Casimir bounds for a Heisenberg magnet on an infinite decorated chain of five sites per cell

Site i has spin sᵢ and spin vector Sᵢ (ħ = 1). H is the sum of h over all shifts of the site numbers by multiples of 5. Enclose the ground-state energy per cell, e₀, for
  (a) h = S₁·S₂ + S₁·S₃ + S₁·S₇ + S₂·S₄ + S₄·S₅, with spin 1/2 on sites 1, 3 and 5; 1 on sites 2 and 4
  (b) h = 3S₁·S₂ + 2S₁·S₃ + 3S₁·S₇ + 3S₂·S₄ + 3S₄·S₅, with spin 1 on sites 1, 2 and 5; 1/2 on sites 3 and 4
  (c) h = 2S₁·S₂ + 2S₁·S₃ + S₁·S₇ + S₂·S₄ + 3S₄·S₅, with all spins 1
  (d) h = 2S₁·S₂ + 2S₁·S₃ + S₁·S₇ + S₂·S₄ + 2S₄·S₅, with spin 5/2 on sites 1, 3 and 5; 1/2 on sites 2 and 4

Bounds are rounded outwards (lower ones down, upper ones up). Percentages come from the rounded numbers as printed.

(a) Giving each term its own lowest eigenvalue, e₀ ≥ −23/4. Larger blocks can do better, and the addition of angular momenta solves some of them. Translates of a term count as the same term.

If the spins of two groups of sites add up to p ≥ q, the scalar product of their spin vectors is at least −q(p + 1). Allowing stars (a site with some of its neighbours), write h as the sum of the left sides in
  S₁·(S₂ + S₃ + S₇) ≥ −(1/2)·(7/2) = −7/4
  S₄·(S₂ + S₅) ≥ −1·(5/2) = −5/2
So e₀ ≥ −17/4 = −4.25.

For an upper bound, take the state, repeated every five sites, with
  S₃ + S₇ + S₁₀ (spin 2) and S₁ + S₉ (spin 3/2) coupled to spin 1/2 up, with scalar product −9/2 and ⟨S₁ᶻ⟩ = −1/6, ⟨S₃ᶻ⟩ = ⟨S₁₀ᶻ⟩ = 1/4, ⟨S₇ᶻ⟩ = 1/2, ⟨S₉ᶻ⟩ = −1/3
In a group of sites at its largest spin p, Sᵢ acts as sᵢ/p times the group's spin, and an inner bond gives sᵢsⱼ. The moments follow from a rule: if spins p and q are coupled to total spin S with Sᶻ = S, the first has the mean z component [S(S+1) + p(p+1) − q(q+1)]/(2S + 2). A bond between separate factors of the state gives ⟨Sᵢᶻ⟩⟨Sⱼᶻ⟩. This gives ⟨h⟩ = (−1/6)·(1/2) − 3/8 − 3/4 − 3/2 − 3/4 = −83/24 ≤ −3.4583.

Hence −4.25 ≤ e₀ ≤ −3.4583, a gap of 23% of the trial energy's depth below the spectrum's mean (at 0).

(b) Term by term, e₀ ≥ −20.

Allowing stars, write h as the sum of the left sides in
  S₄·S₅ ≥ −(1/2)·2 = −1
  2S₁·(S₂ + S₃ + S₇) ≥ −2·1·(7/2) = −7
  S₇·(S₁ + S₆ + S₉) ≥ −1·(7/2) = −7/2
  2S₄·(S₂ + S₅) ≥ −2·(1/2)·3 = −3
The shared terms add up: 1 + 2 = 3 for S₄·S₅, S₂·S₄; 2 + 1 = 3 for S₁·S₂, S₁·S₇. So e₀ ≥ −29/2 = −14.5.

For an upper bound, take the state, repeated every ten sites, with
  S₁₂ and S₆ + S₁₁ + S₁₄ (spin 5/2) coupled to spin 3/2 up, with scalar product −7/2 and ⟨S₆ᶻ⟩ = ⟨S₁₁ᶻ⟩ = 21/25, ⟨S₁₂ᶻ⟩ = −3/5, ⟨S₁₄ᶻ⟩ = 21/50
  S₉ and S₇ + S₁₀ (spin 2) coupled to spin 3/2 down, with scalar product −3/2 and ⟨S₇ᶻ⟩ = ⟨S₁₀ᶻ⟩ = −9/10, ⟨S₉ᶻ⟩ = 3/10
  S₃ᶻ = S₈ᶻ = −1/2, S₅ᶻ = −1
Two cells give e₀ ≤ [3·(−7/5) + 2·(21/25)·(−1/2) + 3·(21/25)·(−9/10) + 3·(−7/10) + 3·(21/50)·(−1) + 3·(21/25)·(−9/10) + 2·(21/25)·(−1/2) + 3·(−7/5) + 3·(−3/4) + 3·(−3/4)]/2 = −11.238.

Hence −14.5 ≤ e₀ ≤ −11.238, a gap of 29% of the trial energy's depth below the spectrum's mean (at 0).

(c) Term by term, e₀ ≥ −18.

Allowing stars, write h as the sum of the left sides in
  2S₄·S₅ ≥ −2·1·2 = −4
  S₁·(S₂ + S₃) ≥ −1·3 = −3
  S₁·(S₂ + S₃ + S₇) ≥ −1·4 = −4
  S₄·(S₂ + S₅) ≥ −3
Here 2 + 1 = 3 for S₄·S₅; 1 + 1 = 2 for S₁·S₂, S₁·S₃. So e₀ ≥ −14.

For an upper bound, take the state, repeated every five sites, with
  S₁ and S₂ + S₃ (spin 2) coupled to spin 1 up, with scalar product −3 and ⟨S₁ᶻ⟩ = −1/2, ⟨S₂ᶻ⟩ = ⟨S₃ᶻ⟩ = 3/4
  the singlet S₄·S₅ = −2
This gives ⟨h⟩ = 2·(−3/2) + 2·(−3/2) + (−1/2)·(3/4) + 3·(−2) = −99/8 = −12.375.

Hence −14 ≤ e₀ ≤ −12.375, a gap of 13% of the trial energy's depth below the spectrum's mean (at 0).

(d) Term by term, e₀ ≥ −27.

Allowing stars, write h as the sum of the left sides in
  S₄·S₅ ≥ −(1/2)·(7/2) = −7/4
  S₁·(S₂ + S₃) ≥ −(5/2)·4 = −10
  S₁·(S₂ + S₃ + S₇) ≥ −(5/2)·(9/2) = −45/4
  S₄·(S₂ + S₅) ≥ −(1/2)·4 = −2
Here 1 + 1 = 2 for S₄·S₅, S₁·S₂, S₁·S₃. So e₀ ≥ −25.

For an upper bound, take the state, repeated every five sites, with
  S₂ + S₃ (spin 3) and S₁ coupled to spin 1/2 up, with scalar product −10 and ⟨S₁ᶻ⟩ = −5/6, ⟨S₂ᶻ⟩ = 2/9, ⟨S₃ᶻ⟩ = 10/9
  S₄ and S₅ coupled to spin 2 up, with scalar product −7/4 and ⟨S₄ᶻ⟩ = −1/3, ⟨S₅ᶻ⟩ = 7/3
This gives ⟨h⟩ = 2·(−5/3) + 2·(−25/3) + (−5/6)·(2/9) + (2/9)·(−1/3) + 2·(−7/4) = −1283/54 ≤ −23.7592.

Hence −25 ≤ e₀ ≤ −23.7592, a gap of 5.2% of the trial energy's depth below the spectrum's mean (at 0).